Rotating before bounding: six Pauli strings on three qubits

Each site has a spin ½ with Pauli matrices X, Y, Z, and a string is a product of these. Enclose the lowest eigenvalue E₀ of
  (a) H = 3X₁Z₂ − 2Z₁Z₂ − 2Y₁Z₂ + Z₁Y₃ + Y₂X₃ + Y₁Y₂Y₃
  (b) H = −2X₁Z₂ − 2Z₁Z₂ + 2Y₁Z₂ − 2Z₁Y₃ − 3Y₂X₃ − Y₁Y₂Y₃
  (c) H = 2X₁Z₂ + 2Z₁Z₂ + Y₁Z₂ + 2Z₁Y₃ + Y₂X₃ − 2Y₁Y₂Y₃

Bounds, including intermediate ones, are rounded outwards (lower ones down, upper ones up). Percentages come from the rounded numbers as printed.

(a) A sum Σ aP of mutually anticommuting strings squares to Σ a², so it is at least −√(Σ a²). Splitting the terms into such groups,
  3X₁Z₂ − 2Z₁Z₂ − 2Y₁Z₂ + Y₂X₃ ≥ −√(9 + 4 + 4 + 1) = −3√2
  Z₁Y₃ + Y₁Y₂Y₃ ≥ −√(1 + 1) = −√2
and E₀ ≥ −4√2 ≥ −5.6569.

A unitary U = exp(iθG/2) keeps the spectrum but changes this bound, so G and θ can be chosen to improve it. A string P that anticommutes with G becomes U†PU = cP + i·sPG, where c = cos θ and s = sin θ. G = Y₁Z₂Y₃ with c = 0.96, s = 0.28 sends
  3X₁Z₂ → 2.88X₁Z₂ − 0.84Z₁Y₃, −2Z₁Z₂ → −1.92Z₁Z₂ − 0.56X₁Y₃, Z₁Y₃ → 0.96Z₁Y₃ + 0.28X₁Z₂, Y₁Y₂Y₃ → 0.96Y₁Y₂Y₃ − 0.28X₂
and gives H′ = 3.16X₁Z₂ + 0.12Z₁Y₃ − 1.92Z₁Z₂ − 0.56X₁Y₃ − 2Y₁Z₂ + Y₂X₃ + 0.96Y₁Y₂Y₃ − 0.28X₂.

Grouping again,
  −0.28X₂ + 3.16X₁Z₂ − 1.92Z₁Z₂ − 2Y₁Z₂ + Y₂X₃ ≥ −4.331
  −0.56X₁Y₃ + 0.12Z₁Y₃ + 0.96Y₁Y₂Y₃ ≥ −1.118
so E₀ ≥ −5.449.

For an upper bound, use the original H and take the state (unnormalized, with Z = 1 on ↑):
  7|↑↑↑⟩ + (2 − 3i)|↑↑↓⟩ − i|↑↓↑⟩ + (−1 + 3i)|↑↓↓⟩ + (−4 + 2i)|↓↑↑⟩ + i|↓↑↓⟩ + (1 − 2i)|↓↓↑⟩ + (2 + 6i)|↓↓↓⟩ on sites 1, 2 and 3, with ⟨X₁Z₂⟩ = −98/139, ⟨Y₁Z₂⟩ = 54/139, ⟨Z₁Z₂⟩ = 75/139, ⟨Z₁Y₃⟩ = −56/139, ⟨Y₂X₃⟩ = −20/139, ⟨Y₁Y₂Y₃⟩ = −106/139
This gives ⟨H⟩ = 3·(−98/139) − 2·(75/139) − 2·(54/139) − 56/139 − 20/139 − 106/139 = −734/139 ≤ −5.2805.

Hence −5.449 ≤ E₀ ≤ −5.2805, a gap of 3.2% of the trial energy's depth below the spectrum's mean (at 0). Numerically (uncertified) E₀ ≈ −5.3147, so the lower bound has 80% of the slack.

(b) Grouping the terms,
  −2X₁Z₂ − 2Z₁Z₂ + 2Y₁Z₂ − 3Y₂X₃ ≥ −√(4 + 4 + 4 + 9) = −√21
  −2Z₁Y₃ − Y₁Y₂Y₃ ≥ −√(4 + 1) = −√5
and E₀ ≥ −√5 − √21 ≥ −6.8187.

G = Y₁Z₂Y₃ with c = 0.6, s = −0.8 sends
  −2X₁Z₂ → −1.2X₁Z₂ − 1.6Z₁Y₃, −2Z₁Z₂ → −1.2Z₁Z₂ + 1.6X₁Y₃, −2Z₁Y₃ → −1.2Z₁Y₃ + 1.6X₁Z₂, −Y₁Y₂Y₃ → −0.6Y₁Y₂Y₃ − 0.8X₂
and gives H′ = 0.4X₁Z₂ − 2.8Z₁Y₃ − 1.2Z₁Z₂ + 1.6X₁Y₃ + 2Y₁Z₂ − 3Y₂X₃ − 0.6Y₁Y₂Y₃ − 0.8X₂.

Grouping again,
  −0.8X₂ + 0.4X₁Z₂ − 1.2Z₁Z₂ ≥ −1.497
  2Y₁Z₂ − 3Y₂X₃ + 1.6X₁Y₃ − 2.8Z₁Y₃ − 0.6Y₁Y₂Y₃ ≥ −4.875
so E₀ ≥ −6.372.

For an upper bound, use the original H and take the state:
  7|↑↑↑⟩ + (−1 + 5i)|↑↑↓⟩ − |↑↓↑⟩ + 4i|↑↓↓⟩ + (1 − i)|↓↑↑⟩ + i|↓↑↓⟩ − 2i|↓↓↑⟩ + (−2 − 3i)|↓↓↓⟩ on sites 1, 2 and 3, with ⟨X₁Z₂⟩ = 3/7, ⟨Y₁Z₂⟩ = −9/28, ⟨Z₁Z₂⟩ = 9/14, ⟨Z₁Y₃⟩ = 17/28, ⟨Y₂X₃⟩ = 1/2, ⟨Y₁Y₂Y₃⟩ = 13/28
This gives ⟨H⟩ = −2·(3/7) − 2·(9/14) + 2·(−9/28) − 2·(17/28) − 3·(1/2) − 13/28 = −167/28 ≤ −5.9642.

Hence −6.372 ≤ E₀ ≤ −5.9642, a gap of 6.8% of the trial energy's depth below the spectrum's mean (at 0). Numerically E₀ ≈ −5.9831, so the lower bound has 95% of the slack.

(c) Grouping the terms,
  2X₁Z₂ + 2Z₁Z₂ ≥ −√(4 + 4) = −2√2
  Y₁Z₂ + Y₂X₃ + 2Z₁Y₃ − 2Y₁Y₂Y₃ ≥ −√(1 + 1 + 4 + 4) = −√10
and E₀ ≥ −2√2 − √10 ≥ −5.9908.

G = Y₁Z₂Y₃ with c = 0.6, s = −0.8 sends
  2X₁Z₂ → 1.2X₁Z₂ + 1.6Z₁Y₃, 2Z₁Z₂ → 1.2Z₁Z₂ − 1.6X₁Y₃, 2Z₁Y₃ → 1.2Z₁Y₃ − 1.6X₁Z₂, −2Y₁Y₂Y₃ → −1.2Y₁Y₂Y₃ − 1.6X₂
and gives H′ = −0.4X₁Z₂ + 2.8Z₁Y₃ + 1.2Z₁Z₂ − 1.6X₁Y₃ + Y₁Z₂ + Y₂X₃ − 1.2Y₁Y₂Y₃ − 1.6X₂.

Grouping again,
  −1.6X₂ − 0.4X₁Z₂ + 1.2Z₁Z₂ ≥ −2.04
  Y₁Z₂ + Y₂X₃ − 1.6X₁Y₃ + 2.8Z₁Y₃ − 1.2Y₁Y₂Y₃ ≥ −3.721
so E₀ ≥ −5.761.

For an upper bound, use the original H and take the state:
  (1 + 3i)|↑↑↑⟩ + (1 + 2i)|↑↑↓⟩ + (−5 + 4i)|↑↓↑⟩ + 7|↑↓↓⟩ + (−4 − 6i)|↓↑↑⟩ + (1 − 7i)|↓↑↓⟩ − 3|↓↓↑⟩ + 2|↓↓↓⟩ on sites 1, 2 and 3, with ⟨X₁Z₂⟩ = −32/55, ⟨Y₁Z₂⟩ = −3/22, ⟨Z₁Z₂⟩ = −41/55, ⟨Z₁Y₃⟩ = −63/110, ⟨Y₂X₃⟩ = −8/55, ⟨Y₁Y₂Y₃⟩ = 17/22
This gives ⟨H⟩ = 2·(−32/55) + 2·(−41/55) − 3/22 + 2·(−63/110) − 8/55 − 2·(17/22) = −619/110 ≤ −5.6272.

Hence −5.761 ≤ E₀ ≤ −5.6272, a gap of 2.4% of the trial energy's depth below the spectrum's mean (at 0). Numerically E₀ ≈ −5.6441, so the lower bound has 87% of the slack.